Shifting the density of four strictly correlated atoms on 7 sites of a body-centred cubic lattice

A finite lattice model has four atoms, at most one per site. With coordinates in units of 1/√3, the sites are A (0,2,0), B (1,1,1), C (0,0,2), D (0,2,2), E (2,2,2), F (1,1,3), G (1,3,3). The soft-core pair energy 100/(1 + r⁶/8) is rounded to w = 89, 77, 30, 14 at squared distances r² = 1, 4/3, 8/3, 11/3. For 0 ≤ x ≤ 0.6 the mean occupations are ρ = A 0.4 + x, B 1 − x, C 1 − x, D 0.5, E 0.35 + x, F 0.5, G 0.25. A plan is a mixture of configurations (lists of occupied sites) with these means, and V(x) is the least mean repulsion of any plan.

The pair energies are
   B  C  D  E  F  G
A 89 30 77 30 14 14
B    89 89 89 77 30
C       77 30 89 14
D          77 89 89
E             89 89
F                77

Lower bounds. For a potential u on the sites, let c be the least of repulsion minus summed u over the 35 configurations. Averaging over a plan gives V(x) ≥ c + Σ u_i ρ_i(x), a line of slope u_A + u_E − u_B − u_C. Each u below is optimal at the stated x, and a configuration that attains c is in brackets.
1. At x = 0, u = (12, 169, 87, 134, 63, 122, 0) has c = 388 − 390 = −2 (ABCF) and Σuρ = 410.85 − 181x, so V ≥ 408.85 − 181x.
2. At x = 0.6, u = (0, 130, 0, 118, 91, 55, 4) has c = 451 − 339 = 112 (ABDE) and Σuρ = 249.35 − 39x, so V ≥ 361.35 − 39x.
3. Lines 1 and 2 cross at x ≈ 0.33, where u = (36, 166, 60, 134, 87, 95, 0) has c = 266 − 262 = 4 (ABCG) and Σuρ = 385.35 − 103x, so V ≥ 389.35 − 103x.
4. Lines 2 and 3 cross at x ≈ 0.44, where u = (0, 130, 24, 118, 91, 79, 4) has c = 388 − 300 = 88 (ABEF) and Σuρ = 285.35 − 63x, so V ≥ 373.35 − 63x.

Upper bounds. At both ends, and wherever the highest line changes, a plan attains it:
x = 0: 0.4 ABCF + 0.35 BCDE + 0.15 BCDG + 0.1 BCFG costs 0.4·388 + 0.35·451 + 0.15·388 + 0.1·376 = 408.85.
Lines 1 and 3, x = 19.5/78 = 0.25: 0.35 BCDE + 0.25 ACEF + 0.15 ABCG + 0.15 ABDF + 0.1 ABFG costs 0.35·451 + 0.25·282 + 0.15·266 + 0.15·435 + 0.1·301 = 363.6.
Lines 3 and 4, x = 16/40 = 0.4: 0.3 ACDE + 0.25 ABFG + 0.2 BCDE + 0.15 ABEF + 0.1 ACEF costs 0.3·321 + 0.25·301 + 0.2·451 + 0.15·388 + 0.1·282 = 348.15.
Lines 4 and 2, x = 12/24 = 0.5: 0.3 ACDE + 0.25 ABEF + 0.15 ABFG + 0.1 ACEG + 0.1 ADEF + 0.1 BCDE costs 0.3·321 + 0.25·388 + 0.15·301 + 0.1·207 + 0.1·376 + 0.1·451 = 341.85.
x = 0.6: 0.25 ABEF + 0.2 ACDE + 0.2 ACEG + 0.2 ADEF + 0.1 ABDE + 0.05 ABFG costs 0.25·388 + 0.2·321 + 0.2·207 + 0.2·376 + 0.1·451 + 0.05·301 = 337.95.
Mixing neighbouring plans attains it in between, so V is exact throughout. Its greatest sag below its end-to-end chord is 15.71, and relative to that the largest gap was 42% with 2 lines and 9.5% with 3.

At a kink two potentials are optimal, so their difference stops a combination of counts n from fluctuating:
x | slope | in every optimal plan
0.25 | −181 → −103 | 17n(AE) + 9n(DG) + 8n(B) = 34, and also n(ABE) = 2
0.4 | −103 → −63 | 2n(EG) + n(DF) = 3
0.5 | −63 → −39 | n(CF) = 1
For any bias b between −181 and −103, V(x) − bx is least at x = 0.25.